Choosing moments to bound the energy of a C₁₂H₁₂ hydrocarbon with one square in the Hubbard model

The molecule is C₁₂H₁₂, with the SMILES C=CC(=C)C(=C)C=CC1=CC=C1. Its 12 carbons, numbered in that order, have one π orbital each, and the 12 bonds are 1–2–3–4, 5–6, 7–8–9–10–11–12, 3–5, 5–7 and 9–12. The Hamiltonian is H = −t Σ hᵢⱼ + U Σ nᵢ↑nᵢ↓, where hᵢⱼ = Σσ (c†ᵢσ cⱼσ + h.c.) hops along a bond. Here t = 1 and U = 3, so energies are in units of t.

E₀ is the lowest energy of this finite lattice model with 12 π electrons. Which of 12 families of constraints raise a lower bound on it most?

Bounds are rounded outwards (lower ones down, upper ones up), and in the table of candidates, shares between 1.5% and 2% are rounded down. Unless stated otherwise, gaps and percentages come from the printed numbers.

The Hückel levels are ±2.228, ±2.040, ±1.362, ±0.860, ±0.531 and 0 (twice), so 12 free electrons leave an open shell, with two in the two orbitals at 0, at a total of −14.04. With the interaction, the best determinant found, which breaks spin symmetry with |n↑ − n↓| up to 0.81, gives E₀ ≤ −6.7795, and a Lanczos vector of spin 0 over 853,776 determinants gives E₀ ≤ −7.8524. Their difference, 1.0729, serves as the correlation energy.

A ground state makes the matrix ⟨A†B⟩ positive semidefinite for A, B in any list of operators, and has ⟨A†(Σnᵢ − 12)⟩ = 0, so the least ⟨H⟩ under these conditions is a lower bound. The first list has 1, cᵢσ, nᵢ, nᵢ↑nᵢ↓, cᵢ↑cᵢ↓, the spins Sᵢ and their adjoints. Averaging over spin rotations, particle–hole conjugation and the symmetry (10↔12) leaves 265 unknown moments, and the bound is −14.0418, which up to rounding is no better than dropping the interaction. No state has the optimal moments found. They make atom 3 empty, single and double with probabilities p₀ = 0.000, p₁ = 1.000 and p₂ = 0.000, for which Cauchy–Schwarz limits √(⟨h₂₃⟩² + ⟨h₃₄⟩² + ⟨h₃₅⟩²) to √(8p₁)(√p₀ + √p₂) = 0.00, yet they have √(0.829² + 1.662² + 0.733²) = 2.00.

At atom 3 the equations of motion are
  [c₃↑, H] = −c₂↑ − c₄↑ − c₅↑ + 3n₃↓c₃↑,
  [n₃↓c₃↑, H] = 3n₃↓c₃↑ − (n₃↓c₂↑ − S⁻₃c₂↓ + c†₂↓c₃↑c₃↓) − (n₃↓c₄↑ − S⁻₃c₄↓ + c†₄↓c₃↑c₃↓) − (n₃↓c₅↑ − S⁻₃c₅↓ + c†₅↓c₃↑c₃↓).
They suggest some of these 12 candidates, each taken together with adjoints, spin-rotated images and i ↔ j:
- Hubbard operators: nᵢ↓cᵢ↑ on the 12 atoms
- bond hops: c†ᵢσ cⱼσ′ on the 12 bonds
- bond pairs: cᵢσ cⱼσ′ on the 12 bonds
- spin-dressed electrons: Sᶻᵢcⱼ↑ + S⁻ᵢcⱼ↓ on the 12 bonds
- charge-dressed electrons: nᵢcⱼ↑ on the 12 bonds
- pair-dressed holes: c†ⱼ↓cᵢ↑cᵢ↓ on the 12 bonds
- exchange operators: Sᵢ·Sⱼ on the 12 bonds
- distant spin dressings: Sᶻᵢcₖ↑ + S⁻ᵢcₖ↓ on the 13 pairs i, k two bonds apart
- distant pair dressings: c†ₖ↓cᵢ↑cᵢ↓ on the 13 pairs i, k two bonds apart
- three-site operators: the spin-½ parts of c†cc, one factor per atom, on the 15 connected triples
- three-site density matrices: ρ ⪰ 0 on the 15 connected triples
- stationarity conditions: ⟨[H, A†B]⟩ = 0, true of any eigenstate, for A and B of the form cᵢ↑ or nᵢ↓cᵢ↑

Each round tries every candidate left. The table gives the share of the remaining gap that it closes, and the best is kept. A row ends when its family is kept, and too large means over 3500 moments. We stop after six rounds. Figures for sets whose bounds aren't printed use unrounded values.

candidate | round 1 | round 2 | round 3 | round 4 | round 5 | round 6
Hubbard operators | 85%
bond hops | 77% | 3% | 16% | 1% | 3% | 1.9%
bond pairs | 47% | 0% | 0% | 0% | 2% | 1%
spin-dressed electrons | 0% | 62%
charge-dressed electrons | 59% | 13% | 8% | 7% | 13% | 15%
pair-dressed holes | 51% | 7% | 5% | 4% | 16%
exchange operators | 0% | 0% | 0% | 0% | 0% | 0%
distant spin dressings | 0% | 48% | 54%
distant pair dressings | 0% | 7% | 2% | 4% | 5% | 11%
three-site operators | 0% | 16% | 53% | too large | too large | too large
three-site density matrices | 71% | 34% | 38% | 7%
stationarity conditions | 0% | 0% | 1% | 0.4% | 4% | 3%

round | added | moments | largest block | seconds for the kept set | E₀ ≥ | gap/correlation energy
1 | Hubbard operators | 346 | 22 | 0.09 | −8.7780 | 86%
2 | spin-dressed electrons | 613 | 42 | 0.2 | −8.2036 | 33%
3 | distant spin dressings | 1128 | 65 | 1.0 | −8.0128 | 15%
4 | three-site density matrices | 1461 | 65 | 2.8 | −8.0018 | 14%
5 | pair-dressed holes | 1951 | 85 | 4.7 | −7.9773 | 12%
6 | charge-dressed electrons | 2581 | 105 | 12 | −7.9591 | 9.9%

The spin-dressed electrons work together with the Hubbard operators: they raise the bound by under 0.001 in round 1, but by 0.5744 in round 2. Once the Hubbard operators are in, the gain from bond hops falls from 4.753 to 0.023. Leaving one family out of the final set multiplies its gap by 3.0 (Hubbard operators), 2.4 (spin-dressed electrons), 1.47 (distant spin dressings), 1.11 (three-site density matrices), 1.22 (pair-dressed holes) and 1.17 (charge-dressed electrons).

Here are some uncertified moments of the optima found, beside the symmetry-averaged trial state's. Spin correlations are left out where the energy needn't fix them yet.

moment | round 1 | round 2 | round 6 | trial state
⟨n₁↑n₁↓⟩ | 0.084 | 0.094 | 0.101 | 0.102
⟨n₂↑n₂↓⟩ | 0.118 | 0.123 | 0.126 | 0.127
⟨n₃↑n₃↓⟩ | 0.133 | 0.141 | 0.146 | 0.146
⟨n₄↑n₄↓⟩ | 0.071 | 0.088 | 0.096 | 0.100
⟨n₅↑n₅↓⟩ | 0.136 | 0.142 | 0.148 | 0.149
⟨h₁₂⟩ | 1.406 | 1.439 | 1.474 | 1.487
⟨h₂₃⟩ | 0.885 | 0.801 | 0.745 | 0.724
⟨h₃₄⟩ | 1.252 | 1.312 | 1.346 | 1.382
⟨h₃₅⟩ | 0.779 | 0.744 | 0.723 | 0.675
⟨h₅₆⟩ | 1.221 | 1.220 | 1.242 | 1.319
⟨S₁·S₂⟩ | – | −0.503 | −0.506 | −0.512
⟨S₂·S₃⟩ | – | −0.206 | −0.130 | −0.120
⟨S₃·S₄⟩ | – | −0.436 | −0.428 | −0.441
⟨S₃·S₅⟩ | – | −0.188 | −0.112 | −0.097

The mean occupations per one-electron orbital, each rounded on its own, are:

level | round 1 | round 2 | round 6 | trial state
−2.228 | 1.948 | 1.907 | 1.902 | 1.902
−2.040 | 1.938 | 1.904 | 1.900 | 1.895
−1.362 | 1.876 | 1.862 | 1.857 | 1.848
−0.860 | 1.754 | 1.778 | 1.779 | 1.767
−0.531 | 1.578 | 1.660 | 1.679 | 1.699
0.000 | 1.000 | 1.000 | 1.000 | 1.000
0.531 | 0.422 | 0.340 | 0.321 | 0.301
0.860 | 0.246 | 0.222 | 0.221 | 0.233
1.362 | 0.124 | 0.138 | 0.143 | 0.152
2.040 | 0.061 | 0.096 | 0.100 | 0.106
2.228 | 0.052 | 0.094 | 0.098 | 0.098

With the multipliers checked in interval arithmetic, the families kept give −7.9591 ≤ E₀ ≤ −7.8524. For other values of U, here is the bracket with the first list and Hubbard operators, and the share of it that one more family closes. Families that would need 1800 moments or more in the original model are left out.

U | 1 | 2 | 4 | 8 | 16
E₀ ≤ | −11.492 | −9.447 | −6.626 | −3.901 | −2.065
E₀ ≥ | −11.829 | −10.118 | −7.710 | −5.034 | −2.842
bond hops | 0% | 1% | 4% | 4% | 2%
bond pairs | 0% | 0% | 0% | 0% | 0%
spin-dressed electrons | 65% | 64% | 61% | 61% | 63%
charge-dressed electrons | 10% | 12% | 15% | 18% | 17%
pair-dressed holes | 7% | 7% | 6% | 5% | 2%
exchange operators | 0% | 0% | 0% | 0% | 0%
distant spin dressings | 57% | 52% | 43% | 29% | 15%
distant pair dressings | 19% | 11% | 5% | 1% | 0.1%
three-site density matrices | 31% | 32% | 37% | 44% | 50%
stationarity conditions | 0% | 0% | 0% | 0% | 0%